Building Bazley's bound for ¹Σ⁺, ³Σ⁺ and ³Π in Li₂H₂⁶⁺ (line, R = 1.25 bohr)

Two electrons move in the continuum around fixed nuclei: Li(1), Li(2), H(1) and H(2) lie on a line in that order, with spacing R, where R = 1.25. In atomic units Ĥ = h₁ + h₂ + 1/r₁₂, with h = −∇²/2 − 3/r_Li(1) − 3/r_Li(2) − 1/r_H(1) − 1/r_H(2). Energies omit the nuclear repulsion, 1/1.25 + 3/1.25 + 9/1.25 + 2·3/2.5 + 3/3.75 = 13.6. The point group is C∞v, of whose rotations about the z axis only multiples of 45° are used to sort the states. In each of the sectors ¹Σ⁺ (totally symmetric), ³Σ⁺ and ³Π (transforming like x), the levels are E₀ ≤ E₁ ≤ …, with each multiplet counted once. Which configurations carry the lower bound on E₀?

Bounds are rounded outwards (lower ones down, upper ones up). Gaps and percentages come from the printed numbers.

The states of h below −1.98 are counted by the eigenvalues above 1 of its Birman–Schwinger kernel. Expanding that in 1540 Sturmians, with a bound on the rest, shows that eigenvalue number 18 is at most 0.977, so there are only 17: 7×σ + 4×π + δ. Gaussian orbitals |i⟩ approximate those, and 4×σ + 2×π more, marked °, allow for correlation. Bounds on their residuals prove h ≥ Σ eᵢ|i⟩⟨i| − 1.98(1 − P), where P projects on all 25. These are the main ones used below, with their radius about the centre of charge, their mean inverse distance from each kind of centre (which shows where they sit) and their e:

orbital | √⟨r²⟩ | ⟨1/r_Li(1)⟩ | ⟨1/r_Li(2)⟩ | ⟨1/r_H(1)⟩ | ⟨1/r_H(2)⟩ | e
1σ | 0.807 | 1.41 | 2.39 | 0.67 | 0.36 | −8.346
2σ | 1.18 | 2.47 | 1.55 | 0.55 | 0.31 | −7.199
3σ | 1.48 | 0.53 | 0.93 | 1.49 | 0.71 | −4.289
1π | 1.32 | 0.82 | 0.97 | 0.56 | 0.34 | −4.086
4σ | 1.6 | 0.86 | 0.93 | 0.51 | 0.32 | −3.367
5σ | 2.2 | 0.76 | 0.67 | 0.58 | 0.64 | −3.090
2π | 1.8 | 0.71 | 0.69 | 0.61 | 0.39 | −2.995
3π | 2.5 | 0.47 | 0.58 | 0.48 | 0.39 | −2.325
4π | 2.6 | 0.48 | 0.46 | 0.48 | 0.42 | −2.036
8σ° | 1.9 | 0.94 | 1.07 | 0.99 | 0.43 | −1.732
9σ° | 1.7 | 1.31 | 1.20 | 0.73 | 0.44 | −1.664
5π° | 1.9 | 1.22 | 0.85 | 0.46 | 0.29 | −1.375
10σ° | 1.9 | 1.64 | 1.39 | 0.66 | 0.38 | −1.060
6π° | 1.9 | 0.74 | 1.27 | 0.54 | 0.33 | −0.906

Without repulsion a configuration has its bare energy, the sum of its e. A state with an electron outside P is only known to lie above −8.346 − 1.98 = −10.326, a ceiling on every bound from these orbitals. Bazley's projection restores part of the repulsion: by Cauchy–Schwarz, 1/r₁₂ is at least the operator that is (Q r₁₂ Q)⁻¹ on a set Q of configurations and 0 elsewhere, so that replacement lowers every level. A bound is set either by an eigenvalue of the matrix inside Q or by something left outside. Q starts from the lowest configuration. Each later step adds the lowest one outside if that holds the bound down, and otherwise the one that gains most at that step. The first few give a certificate: with their bare energies D on a diagonal and a rounded matrix M ≥ Q r₁₂ Q, completing squares in D + M⁻¹ − x leaves as many negative ones as there are eigenvalues below x. That is done with the exact M⁻¹ and shown rounded, without terms under 0.0005, and rounding M and x can leave it a little below the table's row for the same configurations. The conclusions use each table's last row, and not these short certificates.

¹Σ⁺ has 11·12/2 (σ⊗σ) + 6·7/2 (π⊗π) + 1·2/2 (δ⊗δ) = 88 configurations. From above, 256 correlated Gaussians give −15.3874, which leaves 1.3046 to recover from bare (1σ)².

added to Q | its bare energy | bound set by | E₀ ≥ | recovered
(1σ)² | −8.346 − 8.346 = −16.692 | Q's matrix | −15.603 | 83.5%
(2σ)² | −7.199 − 7.199 = −14.398 | Q's matrix | −15.552 | 87.4%
1σ 3σ | −8.346 − 4.289 = −12.635 | 1σ 2σ | −15.545 | 87.9%
1σ 2σ | −8.346 − 7.199 = −15.545 | Q's matrix | −15.538 | 88.5%
1σ 8σ° | −8.346 − 1.732 = −10.078 | Q's matrix | −15.529 | 89.1%
1σ 5σ | −8.346 − 3.090 = −11.436 | Q's matrix | −15.515 | 90.2%
1σ 4σ | −8.346 − 3.367 = −11.713 | Q's matrix | −15.506 | 90.9%
all 88 |  | Q's matrix | −15.450 | 95.2%

For the first three, with x = −15.54:

rows of M | rows of M⁻¹, to four decimals | diagonal of D + M⁻¹ − x
0.919  −0.278  −0.174 | 1.1998  0.3089  0.0961 | 0.0478
−0.278  1.035  0.144 | 0.3089  1.0572  −0.0576 | 2.1992
−0.174  0.144  1.709 | 0.0961  −0.0576  0.5998 | 3.5048

The quadratic form is about 3.505(v₃ + 0.027v₁ − 0.016v₂)² + 2.198(v₂ + 0.141v₁)² + 0.0013v₁². Outside Q nothing is below 1σ 2σ at −15.545, so E₀ ≥ −15.545.

³Σ⁺ has 11·10/2 (σ⊗σ) + 6·5/2 (π⊗π) = 70 configurations. From above, 256 correlated Gaussians give −14.7392, which leaves 0.8058 to recover from bare 1σ 2σ.

added to Q | its bare energy | bound set by | E₀ ≥ | recovered
1σ 2σ | −8.346 − 7.199 = −15.545 | Q's matrix | −14.814 | 90.7%
2σ 3σ | −7.199 − 4.289 = −11.488 | Q's matrix | −14.803 | 92.1%
2σ 5σ | −7.199 − 3.090 = −10.289 | Q's matrix | −14.791 | 93.6%
2σ 8σ° | −7.199 − 1.732 = −8.931 | Q's matrix | −14.784 | 94.4%
2σ 9σ° | −7.199 − 1.664 = −8.863 | Q's matrix | −14.777 | 95.3%
1σ 5σ | −8.346 − 3.090 = −11.436 | Q's matrix | −14.774 | 95.7%
1σ 10σ° | −8.346 − 1.060 = −9.406 | Q's matrix | −14.772 | 95.9%
all 70 |  | Q's matrix | −14.756 | 97.9%

For the first three, with x = −14.793:

rows of M | rows of M⁻¹, to four decimals | diagonal of D + M⁻¹ − x
1.368  −0.223  −0.183 | 0.7570  0.0929  0.0813 | 0.0050
−0.223  2.162  −0.394 | 0.0929  0.4899  0.0975 | 3.7949
−0.183  −0.394  2.155 | 0.0813  0.0975  0.4888 | 4.9928

The quadratic form is about 4.993(v₃ + 0.016v₁ + 0.020v₂)² + 3.793(v₂ + 0.024v₁)² + 0.0015v₁². Outside Q nothing is below 1σ 3σ at −12.635, so E₀ ≥ −14.793, against the table's −14.791.

³Π has 11·6 (σ⊗π) + 6·1 (π⊗δ) = 72 configurations. From above, 256 correlated Gaussians give −11.6406, which leaves 0.7914 to recover from bare 1σ 1π.

added to Q | its bare energy | bound set by | E₀ ≥ | recovered
1σ 1π | −8.346 − 4.086 = −12.432 | Q's matrix | −11.729 | 88.8%
1σ 3π | −8.346 − 2.325 = −10.671 | Q's matrix | −11.714 | 90.7%
1σ 6π° | −8.346 − 0.906 = −9.252 | Q's matrix | −11.704 | 92.0%
2σ 2π | −7.199 − 2.995 = −10.194 | Q's matrix | −11.697 | 92.9%
1π 4σ | −4.086 − 3.367 = −7.453 | Q's matrix | −11.692 | 93.5%
2σ 5π° | −7.199 − 1.375 = −8.574 | Q's matrix | −11.688 | 94.0%
1σ 4π | −8.346 − 2.036 = −10.382 | Q's matrix | −11.685 | 94.4%
all 72 |  | Q's matrix | −11.661 | 97.4%

For the first three, with x = −11.706:

rows of M | rows of M⁻¹, to four decimals | diagonal of D + M⁻¹ − x
1.423  −0.315  −0.146 | 0.7395  0.1183  0.1029 | 0.0135
−0.315  2.462  −0.568 | 0.1183  0.4590  0.1632 | 1.4940
−0.146  −0.568  1.703 | 0.1029  0.1632  0.6505 | 3.1045

The quadratic form is about 3.104(v₃ + 0.033v₁ + 0.053v₂)² + 1.485(v₂ + 0.076v₁)² + 0.0015v₁². Outside Q nothing is below 1σ 2π at −11.341, so E₀ ≥ −11.706, against the table's −11.704.

Taking out of the full Q every configuration with an orbital of one symmetry lowers the bounds by:

orbitals | ¹Σ⁺ | ³Σ⁺ | ³Π
σ | 1.242 (to bare (1σ)²) | 0.789 (to bare 1σ 2σ) | 0.771 (to bare 1σ 1π)
π | 0.022 | 0.003 | 0.771 (to bare 1σ 1π)
δ | under 0.001 | unused | 0.004

The full bounds took 20 s. In the vector that attains each (uncertified), the slack comes from the projected repulsion and from replacing h by e. Those two parts reach from the unrounded bound up to that vector's own true energy, and so need not add up to the gap to the Gaussians' upper bound. That gap is also given relative to the ionization energy (the ion's ground energy, from a separate trial function, less this level's upper bound: −8.343 + 15.387 = 7.044 for ¹Σ⁺, −8.343 + 14.739 = 6.396 for ³Σ⁺, −8.343 + 11.640 = 3.297 for ³Π).

sector | leading weights | true − projected repulsion | ⟨h₁ + h₂⟩ − bare | gap
¹Σ⁺ | (1σ)² 0.937, 1σ 2σ 0.030, (2σ)² 0.028 | 1.1835 − 1.1189 = 0.0646 | 0.0076 | 0.0626 (0.89%)
³Σ⁺ | 1σ 2σ 0.997, 2σ 3σ 0.00079, 2σ 5σ 0.00045 | 0.7880 − 0.7785 = 0.0095 | 0.0081 | 0.0168 (0.26%)
³Π | 1σ 1π 0.986, 1σ 3π 0.0070, 2σ 2π 0.0022 | 0.7596 − 0.7420 = 0.0176 | 0.0066 | 0.0204 (0.62%)